Onsager's bound for 90 ions in a round harmonic trap

90 classical point ions move in three dimensions: 50 of kind A (charge q = 1, stiffness s = 1), 25 of kind B (charge q = 1, stiffness s = 3) and 15 of kind C (charge q = 1, stiffness s = 8). A pair at distance r has the energy qq′/r, and the trap gives each particle qsρ²/2, where ρ is its distance from the centre. Enclose the lowest energy E₀.

Bounds are rounded outwards (lower ones down, upper ones up). Percentage gaps come from the printed bounds.

Onsager's idea is to smear each charge over a ball of radius a. By Newton's theorem that can only lower the repulsions, and it adds the self-energy 3q²/(5a). The result is a charged fluid, whose energy is convex in its density, so it can't lie below the fluid's equilibrium.

The fluid. A layer that encloses the charge y balances at ρ³ = y/s, and adds (3/2)(sy²)^(1/3) per unit charge, whose integral is 0.9(sy⁵)^(1/3). Stiffer kinds lie inside, with empty gaps between them.
kind | y | ρ | energy
C | 0 to 15 | 0 to 1.233 | 164.22
B | 15 to 40 | 1.71 to 2.371 | 488.85
A | 40 to 90 | 3.42 to 4.481 | 1205.66
The total is 1858.73.

Smearing also raises a particle's trap energy by (3/10)qsa². The two costs are least at a³ = q/s, when the ball has the fluid's density, and then total 0.9q²/a. The table uses the unrounded a.
kind | a | cost each | cost in all
A | 1 | 0.9 | 45.00
B | 0.6934 | 1.29802 | 32.45
C | 0.5 | 1.8 | 27.00
Subtracting 104.45 gives E₀ ≥ 1754.28.

The best of 208 numerical descents gives 1754.28 ≤ E₀ ≤ 1760.75. Its particles lie at these ρ:
kind | fluid | crystal | 2a | median distance to the nearest particle of any kind
A | 3.42–4.48 | 50 at 3.93–3.95 | 2.00 | 1.97
B | 1.71–2.37 | 25 at 2.01–2.03 | 1.39 | 1.25
C | 0.00–1.23 | 1 at 0.01, 14 at 0.89–0.91 | 1.00 | 0.81

Overlapping balls account for 0.8% of the gap (uncertified, from unrounded values): 34 AA pairs within 2.00, the closest at 1.93 (under 0.1%); 8 BB pairs within 1.39, the closest at 1.36 (under 0.1%); 4 BC pairs within 1.19, the closest at 1.13 (under 0.1%) and 50 CC pairs within 1.00, the closest at 0.80 (0.8%). The rest is the smeared crystal's energy above the fluid's. Relative to the correlation energy, 97.98, by which the crystal undercuts the 1858.73 of the fluid, the gap is 6.6%. Other shapes, each at its best size, do no better:
smearing | lower bound | gap
hollow spheres | 1749.0 | 12%
Gaussian clouds | 1750.7 | 10%
balls of one radius, 0.716 | 1745.6 | 15%

By the virial theorem the trap holds a third of E₀, so in any ground state its energy is between 584.76 and 586.92.